Proving Temple's hypothesis for ¹Σ⁺, ³Σ⁺ and ³Π in Li₃H⁸⁺ (line with spacings R, 2R and R, R = 1 bohr)

Two electrons move in the continuum around fixed nuclei: Li(1), Li(2), Li(3) and H lie on a line in that order, with spacings R, 2R and R, where R = 1. In atomic units Ĥ = h₁ + h₂ + 1/r₁₂, with h = −∇²/2 − 3/r_Li(1) − 3/r_Li(2) − 3/r_Li(3) − 1/r_H. Energies omit the nuclear repulsion, 3/1 + 9/1 + 9/2 + 3/3 + 9/3 + 3/4 = 21.25. The point group is C∞v, of whose rotations about the z axis only multiples of 45° are used to sort the states. In each of the sectors ¹Σ⁺ (totally symmetric), ³Σ⁺ and ³Π (transforming like x), the levels are E₀ ≤ E₁ ≤ …, with each multiplet counted once. How much repulsion must a bound on E₁ keep for Temple's inequality to bound E₀?

Bounds are rounded outwards (lower ones and ρ down, upper ones up). Gaps and widths come from the printed numbers, and the gaps are rounded up.

For a normalized ψ of K symmetrized correlated Gaussians, λ = ⟨Ĥ⟩ is an upper bound and r = (Ĥ − λ)ψ is the residual. If λ < ρ ≤ E₁, then (Ĥ − E₀)(Ĥ − ρ) ≥ 0, which gives Temple's E₀ ≥ λ − ‖r‖²/(ρ − λ). Even with half its kinetic energy, h is certified to stay above −16.9. So with T the electrons' kinetic energy and any s > 0, Ĥ + c ≥ (T + s)/2 for c = 33.8 + s/2. Dividing the product by Ĥ + c discounts the residual's short wavelengths, and gives the weighted bound E₀ ≥ λ − μ(ρ + c)/(ρ − λ) for a certified μ ≥ 2⟨r|(T + s)⁻¹|r⟩. Both norms are rounded up far enough to cover the rounding of λ.

The states of h below −2.8 are counted by the eigenvalues above 1 of its Birman–Schwinger kernel. Expanding that in 1540 Sturmians, with a bound on the rest, shows that eigenvalue number 19 is at most 0.988, so there are only 18: 8×σ + 4×π + δ. Gaussian orbitals |i⟩ approximate those, and 5×σ + 3×π more, marked °, allow for correlation. Bounds on their residuals prove h ≥ Σ eᵢ|i⟩⟨i| − 2.8(1 − P), where P projects on all 29. These are the main ones used below, with their radius about the centre of charge, their mean inverse distance from each kind of centre (which shows where they sit) and their e:

orbital | √⟨r²⟩ | ⟨1/r_Li(1)⟩ | ⟨1/r_Li(2)⟩ | ⟨1/r_Li(3)⟩ | ⟨1/r_H⟩ | e
1σ | 1.15 | 1.76 | 2.40 | 0.44 | 0.30 | −9.773
2σ | 1.48 | 0.64 | 0.67 | 2.60 | 0.89 | −8.034
3σ | 1.44 | 2.11 | 1.67 | 0.82 | 0.40 | −7.842
1π | 1.45 | 0.88 | 1.04 | 0.45 | 0.31 | −5.001
4σ | 1.4 | 0.57 | 0.96 | 0.88 | 0.66 | −4.874
2π | 1.8 | 0.50 | 0.57 | 0.83 | 0.57 | −4.114
7σ | 2.4 | 0.87 | 0.72 | 0.38 | 0.31 | −3.523
3π | 2.1 | 0.65 | 0.65 | 0.58 | 0.47 | −3.354
5π° | 2.0 | 0.41 | 0.57 | 1.23 | 0.66 | −2.201
6π° | 2.0 | 1.28 | 0.95 | 0.40 | 0.31 | −1.738
13σ° | 1.8 | 1.11 | 2.37 | 0.58 | 0.38 | −1.040

Without repulsion a configuration has its bare energy, the sum of its e. A state with an electron outside P is only known to lie above −9.773 − 2.8 = −12.573, a ceiling on every bound from these orbitals. Bazley's projection restores part of the repulsion: by Cauchy–Schwarz, 1/r₁₂ is at least the operator that is (Q r₁₂ Q)⁻¹ on a set Q of configurations and 0 elsewhere, so that replacement lowers every level. A bound is set either by an eigenvalue of the matrix inside Q or by something left outside. Q starts from the lowest two configurations. Each later step adds the lowest one outside if that holds the bound down, and otherwise the one that gains most at that step. The first few give a certificate: with their bare energies D on a diagonal and a rounded matrix M ≥ Q r₁₂ Q, completing squares in D + M⁻¹ − x leaves as many negative ones as there are eigenvalues below x. That is done with the exact M⁻¹ and shown rounded, without terms under 0.0005, and rounding M and x can leave it a little below the table's row for the same configurations. The conclusions use each table's last row, and not these short certificates. Each table also shows how far below λ the two bounds on E₀ fall with that ρ, rounded up.

¹Σ⁺ has 13·14/2 (σ⊗σ) + 7·8/2 (π⊗π) + 1·2/2 (δ⊗δ) = 120 configurations. With K = 256 (43 s), λ = −18.027003, ‖r‖² = 0.654, s = 5, c = 36.3 and μ = 1.46×10⁻⁵.

added to Q | its bare energy | ρ set by | ρ | ρ − λ | Temple gap | weighted gap
nothing |  | 1σ 2σ | −17.807 | 0.220003 | 2.98 | 0.001228
(1σ)² | −9.773 − 9.773 = −19.546 | 1σ 2σ | −17.807 | 0.220003 | 2.98 | 0.001228
1σ 2σ | −9.773 − 8.034 = −17.807 | 1σ 3σ | −17.615 | 0.412003 | 1.59 | 0.000663
1σ 3σ | −9.773 − 7.842 = −17.615 | Q's matrix | −17.369 | 0.658003 | 0.994 | 0.000421
(2σ)² | −8.034 − 8.034 = −16.068 | Q's matrix | −17.363 | 0.664003 | 0.985 | 0.000417
1σ 4σ | −9.773 − 4.874 = −14.647 | Q's matrix | −17.358 | 0.669003 | 0.978 | 0.000414
(3σ)² | −7.842 − 7.842 = −15.684 | Q's matrix | −17.354 | 0.673003 | 0.972 | 0.000412
all 120 |  | Q's matrix | −17.347 | 0.680003 | 0.962 | 0.000407

Dropping the repulsion already gives ρ > λ. For the first three, with x = −17.37:

rows of M | rows of M⁻¹, to four decimals | diagonal of D + M⁻¹ − x
0.823  −0.025  0.084 | 1.2265  −0.0194  −0.1176 | −0.9495
−0.025  2.162  −0.618 | −0.0194  0.5648  0.3586 | 0.1278
0.084  −0.618  0.978 | −0.1176  0.3586  1.2592 | 1.0142

The quadratic form is about 1.014(v₃ − 0.116v₁ + 0.354v₂)² − 0.963(v₁ − 0.023v₂)² + 0.0015v₂². Outside Q nothing is below (2σ)² at −16.068, so E₁ ≥ −17.37, against the table's −17.369.

³Σ⁺ has 13·12/2 (σ⊗σ) + 7·6/2 (π⊗π) = 99 configurations. With K = 256 (41 s), λ = −17.334466, ‖r‖² = 0.862, s = 5, c = 36.3 and μ = 2.23×10⁻⁵.

added to Q | its bare energy | ρ set by | ρ | ρ − λ | Temple gap | weighted gap
nothing |  | 1σ 3σ | −17.615 | −0.280534 | no bound | no bound
1σ 2σ | −9.773 − 8.034 = −17.807 | Q's matrix | −17.362 | −0.027534 | no bound | no bound
1σ 3σ | −9.773 − 7.842 = −17.615 | Q's matrix | −16.783 | 0.551466 | 1.57 | 0.000790
3σ 4σ | −7.842 − 4.874 = −12.716 | Q's matrix | −16.773 | 0.561466 | 1.54 | 0.000776
3σ 7σ | −7.842 − 3.523 = −11.365 | Q's matrix | −16.766 | 0.568466 | 1.52 | 0.000767
1σ 7σ | −9.773 − 3.523 = −13.296 | Q's matrix | −16.762 | 0.572466 | 1.51 | 0.000762
1σ 13σ° | −9.773 − 1.040 = −10.813 | Q's matrix | −16.757 | 0.577466 | 1.50 | 0.000755
all 99 |  | Q's matrix | −16.706 | 0.628466 | 1.38 | 0.000696

In this order it takes two configurations to lift ρ above λ. For the first three, with x = −16.774:

rows of M | rows of M⁻¹, to four decimals | diagonal of D + M⁻¹ − x
2.246  −0.444  −0.063 | 0.4776  0.1596  0.0277 | −0.5554
−0.444  1.357  −0.163 | 0.1596  0.7974  0.0691 | −0.0436
−0.063  −0.163  2.027 | 0.0277  0.0691  0.4998 | 4.5578

The quadratic form is about 4.558(v₃ + 0.006v₁ + 0.015v₂)² − 0.556(v₁ − 0.286v₂)² + 0.0010v₂². Outside Q nothing is below 2σ 3σ at −15.876, so E₁ ≥ −16.774, against the table's −16.773.

³Π has 13·7 (σ⊗π) + 7·1 (π⊗δ) = 98 configurations. With K = 256 (66 s), λ = −13.93227, ‖r‖² = 0.628, s = 10, c = 38.8 and μ = 9.93×10⁻⁵. This ψ also reaches ³Φ, which Bazley's bound puts above −12.573.

added to Q | its bare energy | ρ set by | ρ | ρ − λ | Temple gap | weighted gap
nothing |  | 1σ 2π | −13.887 | 0.04527 | 13.9 | 0.05465
1σ 1π | −9.773 − 5.001 = −14.774 | 1σ 2π | −13.887 | 0.04527 | 13.9 | 0.05465
1σ 2π | −9.773 − 4.114 = −13.887 | Q's matrix | −13.425 | 0.50727 | 1.24 | 0.00497
1σ 3π | −9.773 − 3.354 = −13.127 | Q's matrix | −13.417 | 0.51527 | 1.22 | 0.00490
1σ 5π° | −9.773 − 2.201 = −11.974 | Q's matrix | −13.412 | 0.52027 | 1.21 | 0.00485
3σ 2π | −7.842 − 4.114 = −11.956 | Q's matrix | −13.408 | 0.52427 | 1.20 | 0.00481
1σ 6π° | −9.773 − 1.738 = −11.511 | Q's matrix | −13.406 | 0.52627 | 1.20 | 0.00480
all 98 |  | Q's matrix | −13.391 | 0.54127 | 1.17 | 0.00467

Dropping the repulsion already gives ρ > λ. For the first three, with x = −13.418:

rows of M | rows of M⁻¹, to four decimals | diagonal of D + M⁻¹ − x
1.350  −0.231  0.086 | 0.7543  0.0744  −0.0134 | −0.6017
−0.231  2.253  −0.499 | 0.0744  0.4762  0.1117 | 0.0072
0.086  −0.499  2.070 | −0.0134  0.1117  0.5106 | 0.8016

The quadratic form is about 0.802(v₃ − 0.017v₁ + 0.139v₂)² − 0.602(v₁ − 0.127v₂)² + 0.0013v₂². Outside Q nothing is below 2σ 1π at −13.035, so E₁ ≥ −13.418, against the table's −13.417.

Below, E₀ is enclosed by λ and the smallest gap. Separate Ritz calculations bound E₁ from above. The width of E₀'s enclosure is given relative to the ionization energy (the ion's ground energy, from a separate trial function, less this level's upper bound: −9.759 + 18.027 = 8.268 for ¹Σ⁺, −9.759 + 17.334 = 7.575 for ³Σ⁺, −9.759 + 13.932 = 4.173 for ³Π).

sector | leading configurations of E₀ → E₁ (uncertified) | E₀ | width | E₁ | E₁ − E₀
¹Σ⁺ | (1σ)² (96%) → 1σ 2σ (88%) | [−18.027410, −18.027003] | 0.0049% | [−17.347, −17.324] | [0.680, 0.704]
³Σ⁺ | 1σ 2σ (91%) → 1σ 3σ (91%) | [−17.335162, −17.334466] | 0.0092% | [−16.706, −16.660] | [0.628, 0.676]
³Π | 1σ 1π (95%) → 1σ 2π (94%) | [−13.93694, −13.93227] | 0.11% | [−13.391, −13.355] | [0.541, 0.582]

The second Ritz value of ψ's Gaussians, −16.658 in ³Σ⁺, is above E₁ and would be a false ρ. The lowest triplet is ³Σ⁺, as the same methods give ³Π ≥ −13.93694 and at least −12.573 in every other sector.